Delsarte–Yudin bounds for 84 particles on the sphere S³ with the logarithmic repulsion −ln r

N = 84 classical particles lie on the unit sphere in ℝ⁴, and r is the chord between two. The energy E sums −ln r over all 3486 pairs, and E₀ is its minimum.

Bounds are rounded outwards (lower ones down, upper ones up). Gaps come from the printed bounds, and shares of the gap are rounded so that they add up.

With t = x·y = 1 − r²/2, a pair has f(t) = −½ ln(2 − 2t). The zonal polynomials of S³ are P₁ = t, P₂ = (4t² − 1)/3, P₃ = 2t³ − t, P₄ = (16t⁴ − 12t² + 1)/5, P₅ = (16t⁵ − 16t³ + 3t)/3, P₆ = (64t⁶ − 80t⁴ + 24t² − 1)/7, … By the addition theorem, each structure factor S_k = 1 + (1/42) Σ_pairs P_k(t) is a sum of squares. For h = Σ c_k P_k,
E = 3528 c₀ − 42 h(1) + Σ_pairs (f − h) + 42 Σ_(k≥1) c_k S_k,
so E₀ ≥ 3528 c₀ − 42 h(1) if h ≤ f and c₁, c₂, … ≥ 0.

Where should h touch f? The uniform moments are ⟨t^j⟩ = 0, 1/4, 0, 1/8, 0, 5/64, 0, 7/128, 0, … If S₁ to S_m vanished, a particle's 83 partners would have Σ t^j = 84⟨t^j⟩ − 1 = −1, 20, −1, 19/2, −1, 89/16, −1, 115/32, −1, … up to j = m. Rule m, the Gauss or Radau quadrature for these sums, puts w partners at each root t of a polynomial. As f's derivatives are nonnegative, its Hermite interpolant there is an h ≤ f. Each has c_k ≥ 0, and proves E₀ ≥ 42 Σ w f. The last column is the rule's own 1 + Σ w P_(m+1)(t), which no real configuration can make negative. All entries are calculated from the unrounded t and w.
m | polynomial | t (w) | f(t) | lower bound | S_(m+1)
1 | 83t + 1 | −0.012 (83) | −0.3526 | −1230 | −27
2 | (t + 1)(82t − 19) | −1 (16.43), 0.232 (66.57) | −0.6931, −0.2148 | −1079 | −29
3 | 79t² + 3t − 19 | −0.510 (40.91), 0.472 (42.09) | −0.5526, −0.02744 | −998.0 | −15
4 | (t + 1)(114t² − 32t − 19) | −1 (5.79), −0.291 (45.61), 0.572 (31.6) | −0.6931, −0.4744, 0.07780 | −974.1 | −16
5 | 70t³ + 6t² − 33t − 1 | −0.716 (20.09), −0.030 (40.78), 0.661 (22.13) | −0.6166, −0.3614, 0.1938 | −959.29 | −9.3
6 | (t + 1)(256t³ − 66t² − 96t + 11) | −1 (2.64), −0.556 (26.52), 0.110 (36.22), 0.704 (17.62) | −0.6931, −0.5676, −0.2884, 0.2619 | −953.94 | −9.0
7 | 216t⁴ + 40t³ − 147t² − 15t + 11 | −0.820 (10.69), −0.346 (28.43), 0.243 (29.84), 0.738 (14.04) | −0.6459, −0.4953, −0.2074, 0.3229 | −950.91 | −5.0
8 | (t + 1)(880t⁴ − 112t³ − 528t² + 42t + 33) | −1 (1.34), −0.709 (15.24), −0.227 (27.91), 0.310 (26.03), 0.752 (12.48) | −0.6931, −0.6145, −0.4487, −0.1608, 0.3514 | −949.980 | −3.2
9 | 464t⁵ + 240t⁴ − 368t³ − 144t² + 51t + 9 | −0.892 (5.14), −0.587 (16.83), −0.142 (25.65), 0.345 (23.55), 0.758 (11.83) | −0.6654, −0.5774, −0.4128, −0.1349, 0.3629 | −949.714 | 1.8
At m = 10, the rule has a root outside (−1, 1). Rule 9 has S₁₁ = 8.4, S₁₂ = −0.17, S₁₃ = −4.2, S₁₄ = 1.8, S₁₅ = 0.72.

For an explicit h of degree 5, round the nodes to −0.7, −0.7, 0, 0, 0.7, 0.7 (doubled where h is tangent). Calculated unrounded and shown to 5 decimals, f's divided differences are
order 0: −0.61189, −0.61189, −0.34657, −0.34657, 0.25541, 0.25541
order 1: 0.29412, 0.37902, 0.5, 0.85998, 1.66667
order 2: 0.12129, 0.17283, 0.51426, 1.15241
order 3: 0.07363, 0.24388, 0.91164
order 4: 0.12161, 0.47698
order 5: 0.25383
h = −0.61189 + 0.29412(t + 0.7) + 0.12129(t + 0.7)² + 0.07363(t + 0.7)²t + 0.12161(t + 0.7)²t² + 0.25383(t + 0.7)²t²(t − 0.7)
= −0.34657 + 0.5t + 0.19689t² + 0.1195t³ + 0.29929t⁴ + 0.25383t⁵
= −0.25994 + 0.63907 P₁ + 0.31602 P₂ + 0.18667 P₃ + 0.09353 P₄ + 0.04759 P₅.
Here f − h = (t + 0.7)²t²(t − 0.7)² f⁽⁶⁾(ξ)/720 ≥ 0, h(1) = 1.02294 and E₀ ≥ −961.

Rule 9 violates S₁₂ ≥ 0. Linear programs go further, with h ≤ f proved in interval arithmetic.
degree | k > 9 held at S_k ≈ 0 | nearest shells t (w) with w ≥ 0.01, uncertified | lower bound | next S_k ≤ −0.002 (k ≤ 28) | seconds
12 | 12 | −0.141 (25.62), 0.345 (23.53), 0.758 (11.83) | −949.713 | S₁₃ = −4.3 | 0.09
13 | 13 | −0.049 (17.67), 0.36 (21.94), 0.759 (11.65) | −949.668 | S₁₄ = −1.9 | 0.1
14 | 12, 13, 14 | 0.018 (13.58), 0.369 (20.84), 0.76 (11.57) | −949.651 | S₁₅ = −2.9 | 0.1
15 | 12, 13, 14, 15 | 0.138 (11.26), 0.389 (17.79), 0.761 (11.44) | −949.626 | S₁₆ = −0.90 | 0.09
28 | 12, 13, 14, 15, 16, 20, 24, 25 | 0.178 (11.2), 0.397 (16.35), 0.761 (11.4) | −949.620 | – | 0.1

The best of 1000 numerical descents has, numerically, 14 kinds of site, with t from −1 to 0.826. Its verified energy gives −949.620 ≤ E₀ ≤ −949.349. Random positions average −871.50, so the correlation energy (the amount that the upper bound saves) is 77.85. Relative to the correlation energy, the gap is 361% at degree 1, 167% at 2, 62% at 3, 32% at 4, 13% at 5, 5.9% at 6, 2.0% at 7, 0.81% at 8, 0.47% at 9, 0.47% at 12, 0.41% at 13, 0.39% at 14, 0.36% at 15 and 0.35% at 28.

Of the remaining gap of 0.271, Σ (f − h) supplies 49.9% (all shares are uncertified, and from unrounded values). Here the trial's pairs are assigned to the relaxed optimum's nearest shell in t, for the first 7 of 10:
r | partners, relaxed | partners, trial | share of gap
0.691 | 11.4 | 12.12 | 45.9%
1.098 | 16.4 | 15 | 3.3%
1.282 | 11.2 | 12.12 | 0.1%
1.454 | 1.97 | 4.52 | under 0.1%
1.540 | 19.7 | 16.07 | under 0.1%
1.710 | 6.55 | 7.07 | under 0.1%
1.771 | 4.06 | 5.64 | under 0.1%
The S_k supply 50.1%, with 21.7% from those that the next table leaves out. Forbidding P_k at degree 28 adds the last column to the relative gap. A 0 means zero within the solvers' tolerance.
k | c_k | relaxed S_k | trial S_k | share of gap | loss
1 | 0.651 | 0 | 0 | 0% | 1300%
2 | 0.343 | 0 | 0.00010 | 0.6% | 301%
5 | 0.0857 | 0 | 0.0046 | 6.1% | 25%
7 | 0.0246 | 0 | 0.0086 | 3.3% | 4.8%
8 | 0.00987 | 0 | 0.017 | 2.6% | 1.3%
9 | 0.00252 | 0 | 0.22 | 8.6% | 0.24%
10 | 0 | 3.5 | 4.5 | 0% | 0
11 | 0 | 4.8 | 2.3 | 0% | 0
12 | 0.000677 | 0 | 0.68 | 7.2% | 0.014%

No slack term can exceed the gap, so a ground state has every r ≥ 0.26 (by interval bounds on the last f − h; the trial's least is 0.589) and S₁ ≤ 0.271/(42c₁) ≤ 0.010, or |Σx| ≤ 0.92.